Choosing moments to bound the energy of a C₁₁H₁₁ radical with one square in the Pariser–Parr–Pople model

The molecule is C₁₁H₁₁, with the SMILES [CH2]C(=C)C1=C(C=C)C=C1C=C. Its 11 carbons, numbered in that order, have one π orbital each, and the 11 bonds are 1–2–3, 4–5–6–7, 8–9–10–11, 2–4, 4–9 and 5–8. The Hamiltonian is H = −t Σ hᵢⱼ + U Σ nᵢ↑nᵢ↓ + Σ Vᵢⱼ(nᵢ − 1)(nⱼ − 1), where hᵢⱼ = Σσ (c†ᵢσ cⱼσ + h.c.) hops along a bond. Here t = 2.4 eV and U = 11.13 eV. The geometry is idealized as flat, with bonds of 1.4 Å, regular rings, radial bonds from the rings and 120° angles in the chains; 1–2–4–5, 4–5–6–7 and 4–9–10–11 are trans. The last sum has each pair of atoms once. At r Å apart, Vᵢⱼ is the Mataga–Nishimoto form U/(1 + Ur/14.4) rounded to 0.01 eV, which at the shortest distances gives 5.35 eV at 1.40 Å, 4.40 eV at 1.98 Å and 3.87 eV at 2.425 Å.

E₀ is the lowest energy of this finite lattice model with 11 π electrons. Which of nine families of constraints raise a lower bound on it most cheaply?

Bounds are rounded outwards (lower ones down, upper ones up). Unless stated otherwise, gaps and percentages come from the printed numbers.

The Hückel levels are ±5.827, ±3.716, ±3.394, ±2.019 and 0 (three times) eV, so 11 free electrons leave an open shell, with three in the three orbitals at 0 eV, at a total of −29.91 eV. With the interaction, the best determinant found gives E₀ ≤ −16.740 eV, and a Lanczos vector of spin 1/2 over 213,444 determinants gives E₀ ≤ −18.422 eV. Their difference, 1.682 eV, serves as the correlation energy.

A ground state chosen with total Sᶻ = ½ makes the matrix ⟨A†B⟩ positive semidefinite for A, B in any list of operators, and has ⟨A†(Σnᵢ − 11)⟩ = ⟨A†(Sᶻ − ½)⟩ = 0, so the least ⟨H⟩ under these conditions is a lower bound. The first list has 1, cᵢσ, nᵢ, nᵢ↑nᵢ↓, cᵢ↑cᵢ↓, the spins Sᵢ and their adjoints. Averaging over particle–hole conjugation and the symmetry (1↔3, 5↔9, 6↔10, 7↔11) leaves 258 unknown moments, and the bound is −29.913 eV, which up to rounding is no better than dropping the interaction. No state has the optimal moments found. They make atom 2 empty, single and double with probabilities p₀ = 0.000, p₁ = 1.000 and p₂ = 0.000, for which Cauchy–Schwarz limits √(⟨h₁₂⟩² + ⟨h₂₃⟩² + ⟨h₂₄⟩²) to √(8p₁)(√p₀ + √p₂) = 0.00, yet they have √(1.236² + 1.236² + 0.911²) = 1.97.

At atom 2 the equations of motion are
  [c₂↑, H] = −2.4c₁↑ − 2.4c₃↑ − 2.4c₄↑ + 11.13n₂↓c₂↑ + φc₂↑,
  [n₂↓c₂↑, H] = 11.13n₂↓c₂↑ + φn₂↓c₂↑ − 2.4(n₂↓c₁↑ − S⁻₂c₁↓ + c†₁↓c₂↑c₂↓) − 2.4(n₂↓c₃↑ − S⁻₂c₃↓ + c†₃↓c₂↑c₂↓) − 2.4(n₂↓c₄↑ − S⁻₂c₄↓ + c†₄↓c₂↑c₂↓),
where φ = 5.35(n₁ − 1) + 5.35(n₃ − 1) + 5.35(n₄ − 1) + 3.71(n₅ − 1) + … is the potential of the other atoms.
They suggest some of these nine candidates, each taken together with adjoints, spin-rotated images and i ↔ j:
- Hubbard operators: nᵢ↓cᵢ↑ on the 11 atoms
- spin-flip hops: c†ᵢ↑cⱼ↓ on the 11 bonds
- triplet pairs: cᵢ↑cⱼ↑ on the 11 bonds
- spin-dressed electrons: Sᶻᵢcⱼ↑ + S⁻ᵢcⱼ↓ on the 11 bonds
- charge-dressed electrons: nᵢcⱼ↑ on the 11 bonds
- spin twists: Sᵢ×Sⱼ on the 11 bonds
- spin-dressed Hubbard operators: Sᶻᵢ(nⱼ↓ − ½)cⱼ↑ + S⁻ᵢ(nⱼ↑ − ½)cⱼ↓ on the 11 bonds
- distant spin dressings: Sᶻᵢcₖ↑ + S⁻ᵢcₖ↓ on the 13 pairs i, k two bonds apart
- three-site density matrices: ρ ⪰ 0 on the 15 connected triples

Each round tries every candidate left. The table gives the share of the remaining gap that it closes, and in brackets the moments that it adds. Of those that close at least 2% and a third of the round's largest share, the best per added moment is kept. A row ends when its family is kept. We stop after six rounds. Figures for sets whose bounds aren't printed use unrounded values.

candidate | round 1 | round 2 | round 3 | round 4 | round 5 | round 6
Hubbard operators | 70% (89)
spin-flip hops | 2% (222) | 0% (210) | 0% (195) | 5% (171) | <0.1% (153) | <0.1% (153)
triplet pairs | 0% (122) | 0% (110) | 0% (110) | 0% (101) | 0% (77) | 0% (77)
spin-dressed electrons | 0% (242) | 32% (324) | 41% (490)
charge-dressed electrons | 52% (227) | 37% (309)
spin twists | 0% (119) | 0% (119) | 0% (119) | 5% (110) | 0% (77) | 0% (77)
spin-dressed Hubbard operators | 0% (257) | 7% (324) | 16% (529) | 10% (644) | 10% (542)
distant spin dressings | 0% (291) | 24% (387) | 34% (630) | 25% (843) | 9% (798) | 12% (996)
three-site density matrices | 63% (715) | 38% (675) | 23% (588) | 24% (480)

round | added | moments | largest block | seconds for the kept set | E₀ ≥ | gap/correlation energy
1 | Hubbard operators | 347 | 14 | 0.1 | −21.831 | 203%
2 | charge-dressed electrons | 656 | 26 | 0.6 | −20.586 | 129%
3 | spin-dressed electrons | 1146 | 38 | 3.0 | −19.697 | 76%
4 | three-site density matrices | 1626 | 38 | 7.6 | −19.392 | 58%
5 | spin-dressed Hubbard operators | 2168 | 50 | 16 | −19.297 | 52%
6 | distant spin dressings | 3164 | 64 | 38 | −19.193 | 46%

The spin-dressed electrons work together with the Hubbard operators: they raise the bound by under 0.001 eV in round 1, but by 1.101 eV in round 2. Once the Hubbard operators are in, the gain from three-site density matrices falls from 7.233 eV to 1.283 eV. Leaving one family out of the final set multiplies its gap by 2.0 (Hubbard operators), 1.23 (charge-dressed electrons), 1.35 (spin-dressed electrons), 1.15 (three-site density matrices), 1.15 (spin-dressed Hubbard operators) and 1.13 (distant spin dressings).

Here are some uncertified moments of the optima found, beside the symmetry-averaged trial state's. Spin correlations are left out where the energy needn't fix them yet.

moment | round 1 | round 2 | round 6 | trial state
⟨n₁↑n₁↓⟩ | 0.062 | 0.067 | 0.084 | 0.082
⟨n₂↑n₂↓⟩ | 0.178 | 0.176 | 0.176 | 0.170
⟨n₄↑n₄↓⟩ | 0.127 | 0.123 | 0.143 | 0.132
⟨n₅↑n₅↓⟩ | 0.149 | 0.140 | 0.152 | 0.143
⟨n₆↑n₆↓⟩ | 0.153 | 0.148 | 0.153 | 0.148
⟨h₁₂⟩ | 1.133 | 1.137 | 1.094 | 1.113
⟨h₂₄⟩ | 0.950 | 0.897 | 0.902 | 0.806
⟨h₄₅⟩ | 0.819 | 0.824 | 0.815 | 0.786
⟨h₅₆⟩ | 1.042 | 0.984 | 0.926 | 0.864
⟨h₅₈⟩ | 0.968 | 0.953 | 0.935 | 0.907
⟨S₁·S₂⟩ | – | – | −0.256 | −0.277
⟨S₂·S₄⟩ | – | – | −0.164 | −0.145
⟨S₄·S₅⟩ | – | – | −0.221 | −0.229
⟨S₅·S₆⟩ | – | – | −0.181 | −0.165

The mean occupations per one-electron orbital, each rounded on its own, are:

level | round 1 | round 2 | round 6 | trial state
−5.827 | 1.984 | 1.971 | 1.954 | 1.939
−3.716 | 1.943 | 1.935 | 1.905 | 1.885
−3.394 | 1.941 | 1.923 | 1.901 | 1.878
−2.019 | 1.834 | 1.803 | 1.826 | 1.798
0.000 | 1.000 | 1.000 | 1.000 | 1.000
2.019 | 0.166 | 0.197 | 0.174 | 0.202
3.394 | 0.059 | 0.077 | 0.099 | 0.122
3.716 | 0.057 | 0.065 | 0.095 | 0.115
5.827 | 0.015 | 0.029 | 0.046 | 0.061

With the multipliers checked in interval arithmetic, the families kept give −19.193 ≤ E₀ ≤ −18.422 eV. For the plain Hubbard model on the same graph, in units of t, here is the bracket with the first list and Hubbard operators, and the share of it that one more family closes.

model | Hubbard, U = 1t | Hubbard, U = 2t | Hubbard, U = 4t
E₀ ≤ | −10.245 | −8.443 | −5.931
E₀ ≥ | −10.626 | −9.125 | −6.938
spin-flip hops | 0% | 0% | 0%
triplet pairs | 0% | 0% | 0%
spin-dressed electrons | 65% | 62% | 60%
charge-dressed electrons | 9% | 11% | 14%
spin twists | 0% | 0% | 0%
spin-dressed Hubbard operators | 10% | 14% | 24%
distant spin dressings | 54% | 46% | 36%
three-site density matrices | 24% | 27% | 30%